Bottom of the lowest band, from local energies, in a hexagonal lattice with space group P622

A particle in the infinite continuum has H = −∇² + V, where

V = −C₁ − 0.4 C₂
C₁ = [cos x + cos y + cos(x − y)] cos z
C₂ = [cos(3x − 2y) − cos(3x − y) − cos(2x − 3y) + cos(2x + y) + cos(x − 3y) − cos(x + 2y)] sin z

The coordinates are the phases bᵢ·r of the cell's reciprocal basis, so ∇² = ∂x² + ∂x∂y + ∂y² + 1.5∂z², with energies in units of ħ²b₁²/2m. Reciprocal vectors G = (h, j, l) have integer entries, and |G|² = h² + hj + j² + 1.5l². Bound the least energy E₀, which is measured from V's mean.

Bounds are rounded outwards (lower ones down, upper ones up). Percentages come from the printed numbers.

Term by term V ≥ −(1×3 + 0.4×6) = −5.4, and subdividing the cell proves V ≥ v = −3.01. To improve on E₀ ≥ −3.01, write H = (∇ + ∇S)†·(∇ + ∇S) + ε, with S real and periodic. Here ε = V + ∇²S − |∇S|² is the local energy of exp(−S). The first term is nonnegative and annihilates exp(−S), so min ε ≤ E₀ ≤ max ε (Barta).

Build S from C₁ and C₂. Each symmetrized wave C below has −∇²C = tC, so its coefficient in ∇Cᵢ·∇Cⱼ is that in CᵢCⱼ times (tᵢ + tⱼ − t)/2.

wave | t | size at most
C₁ | 2.5 | 3
C₂ | 8.5 | 6
C₃ = cos x + cos y + cos(x − y) | 1 | 3
C₄ = cos(2x − y) + cos(x − 2y) + cos(x + y) | 3 | 3
C₅ = cos 2x + cos 2y + cos(2x − 2y) | 4 | 3
C₆ = cos 2z | 6 | 1
C₇ = cos(3x − 2y) + cos(3x − y) + cos(2x − 3y) + cos(2x + y) + cos(x − 3y) + cos(x + 2y) | 7 | 6
C₈ = [cos x + cos y + cos(x − y)] cos 2z | 7 | 3
C₉ = [cos(2x − y) + cos(x − 2y) + cos(x + y)] cos 2z | 9 | 3
C₁₀ = [cos 2x + cos 2y + cos(2x − 2y)] cos 2z | 10 | 3
C₁₁ = cos(4x − 2y) + cos(2x − 4y) + cos(2x + 2y) | 12 | 3
C₁₂ = [cos(3x − 2y) + cos(3x − y) + cos(2x − 3y) + cos(2x + y) + cos(x − 3y) + cos(x + 2y)] cos 2z | 13 | 6
C₁₃ = [cos(3x − 2y) − cos(3x − y) − cos(2x − 3y) + cos(2x + y) + cos(x − 3y) − cos(x + 2y)] sin 2z | 13 | 6
C₁₄ = cos 4x + cos 4y + cos(4x − 4y) | 16 | 3
C₁₅ = [cos(4x − 2y) + cos(2x − 4y) + cos(2x + 2y)] cos 2z | 18 | 3
C₁₆ = [cos(4x − 3y) − cos(4x − y) − cos(3x − 4y) + cos(3x + y) + cos(x − 4y) − cos(x + 3y)] sin 2z | 19 | 6
C₁₇ = cos(5x − 4y) + cos(5x − y) + cos(4x − 5y) + cos(4x + y) + cos(x − 5y) + cos(x + 4y) | 21 | 6
C₁₈ = [cos 4x + cos 4y + cos(4x − 4y)] cos 2z | 22 | 3
C₁₉ = cos 5x + cos 5y + cos(5x − 5y) | 25 | 3
C₂₀ = cos(6x − 3y) + cos(3x − 6y) + cos(3x + 3y) | 27 | 3
C₂₁ = [cos(5x − 4y) + cos(5x − y) + cos(4x − 5y) + cos(4x + y) + cos(x − 5y) + cos(x + 4y)] cos 2z | 27 | 6
C₂₂ = cos(6x − 4y) + cos(6x − 2y) + cos(4x − 6y) + cos(4x + 2y) + cos(2x − 6y) + cos(2x + 4y) | 28 | 6
C₂₃ = [cos 5x + cos 5y + cos(5x − 5y)] cos 2z | 31 | 3
C₂₄ = [cos(6x − 3y) + cos(3x − 6y) + cos(3x + 3y)] cos 2z | 33 | 3
C₂₅ = [cos(6x − 4y) + cos(6x − 2y) + cos(4x − 6y) + cos(4x + 2y) + cos(2x − 6y) + cos(2x + 4y)] cos 2z | 34 | 6

C₁² = 3/4 + (1/2) C₃ + (1/2) C₄ + (1/4) C₅ + (3/4) C₆ + (1/2) C₈ + (1/2) C₉ + (1/4) C₁₀, so |∇C₁|² = 15/8 + C₃ + (1/2) C₄ + (1/8) C₅ − (3/8) C₆ − (1/2) C₈ − C₉ − (5/8) C₁₀
C₁C₂ = −(1/4) C₁₃ + (1/4) C₁₆, so ∇C₁·∇C₂ = (1/4) C₁₃ − C₁₆
C₂² = 3/2 − (1/2) C₃ − (1/2) C₄ − (3/2) C₆ + (1/2) C₇ + (1/2) C₈ + (1/2) C₉ − (1/2) C₁₁ − (1/2) C₁₂ − (1/2) C₁₄ + (1/2) C₁₅ + (1/2) C₁₇ + (1/2) C₁₈ − (1/2) C₁₉ − (1/2) C₂₀ − (1/2) C₂₁ + (1/4) C₂₂ + (1/2) C₂₃ + (1/2) C₂₄ − (1/4) C₂₅, so |∇C₂|² = 51/4 − 4 C₃ − (7/2) C₄ − (33/4) C₆ + (5/2) C₇ + (5/2) C₈ + 2 C₉ − (5/4) C₁₁ − C₁₂ − (1/4) C₁₄ − (1/4) C₁₅ − C₁₇ − (5/4) C₁₈ + 2 C₁₉ + (5/2) C₂₀ + (5/2) C₂₁ − (11/8) C₂₂ − (7/2) C₂₃ − 4 C₂₄ + (17/8) C₂₅

For S = s₁C₁ + s₂C₂, ε has mean −1.875 s₁² − 12.75 s₂², and its terms include C₁ times −1 − 2.5 s₁ and C₂ times −0.4 − 8.5 s₂.

The coefficients −0.4 and −4/85 would make ∇²S cancel V. Tuned for a term-by-term estimate, S = −0.25 C₁ − 0.047 C₂ gives
ε = −0.14535225 − 0.375 C₁ − 0.0005 C₂ − 0.053664 C₃ − 0.0235185 C₄ − 0.0078125 C₅ + 0.04166175 C₆ − 0.0055225 C₇ + 0.0257275 C₈ + 0.058082 C₉ + 0.0390625 C₁₀ + 0.00276125 C₁₁ + 0.002209 C₁₂ − 0.005875 C₁₃ + 0.00055225 C₁₄ + 0.00055225 C₁₅ + 0.0235 C₁₆ + 0.002209 C₁₇ + 0.00276125 C₁₈ − 0.004418 C₁₉ − 0.0055225 C₂₀ − 0.0055225 C₂₁ + 0.003037375 C₂₂ + 0.0077315 C₂₃ + 0.008836 C₂₄ − 0.004694125 C₂₅.
The waves add up to at most 2.2081 in size, so E₀ ≥ −2.354.

Tuned for the true minimum, S = −0.26 C₁ − 0.03 C₂ gives
ε = −0.138225 − 0.35 C₁ − 0.145 C₂ − 0.064 C₃ − 0.03065 C₄ − 0.00845 C₅ + 0.032775 C₆ − 0.00225 C₇ + 0.03155 C₈ + 0.0658 C₉ + 0.04225 C₁₀ + 0.001125 C₁₁ + 0.0009 C₁₂ − 0.0039 C₁₃ + 0.000225 C₁₄ + 0.000225 C₁₅ + 0.0156 C₁₆ + 0.0009 C₁₇ + 0.001125 C₁₈ − 0.0018 C₁₉ − 0.00225 C₂₀ − 0.00225 C₂₁ + 0.0012375 C₂₂ + 0.00315 C₂₃ + 0.0036 C₂₄ − 0.0019125 C₂₅.
At (0, 0, 0), ε ≈ −1.050, and subdivision proves −1.215 ≤ ε ≤ 1.06 everywhere.

Since min ε is concave in S, it can be maximized numerically, and then proved by subdivision. The listed waves join S in order of their terms' sizes in the last ε above. The shortfall is measured from the upper end of −0.407 ≤ E₀ ≤ −0.406, which Ritz's method and a Schur complement give in 465 fully symmetric functions (the ground state is positive, so it has that symmetry).

waves in S | rounded coefficients of C₁, C₂ | E₀ ≥ | relative shortfall | time
C₁ and C₂ | −0.26, −0.030 | −1.215 | 199% | 0.1 s
+ C₃, C₉ | −0.31, −0.035 | −0.724 | 78% | 0.9 s
+ C₈, C₁₀, C₁₆ | −0.34, −0.039 | −0.581 | 43% | 0.5 s
+ C₄, C₅, C₆, C₇, C₁₃ | −0.33, −0.045 | −0.562 | 38% | 0.6 s
+ C₁₁, C₁₂, C₁₄, C₁₅, C₁₇, C₁₈, C₁₉, C₂₀, C₂₁, C₂₂, C₂₃, C₂₄, C₂₅ | −0.34, −0.046 | −0.538 | 33% | 1.0 s

Add one wave to C₁ and C₂ and optimize again, for six of the 23 others. C₃ with a rounded coefficient of −0.16 gives E₀ ≥ −0.765 (removing 56% of the shortfall), C₄ with −0.051 gives −0.845 (46%), C₈ with 0.016 gives −0.992 (28%), C₉ with 0.016 gives −0.996 (27%) and C₁₀ with 0.014 gives −0.998 (27%). C₁₆ removes little or nothing.

Second-order perturbation theory gives −1²×(3/4)/2.5 − 0.4²×(3/2)/8.5 ≈ −0.3282, which is provably too high, by about 19% of |E₀|.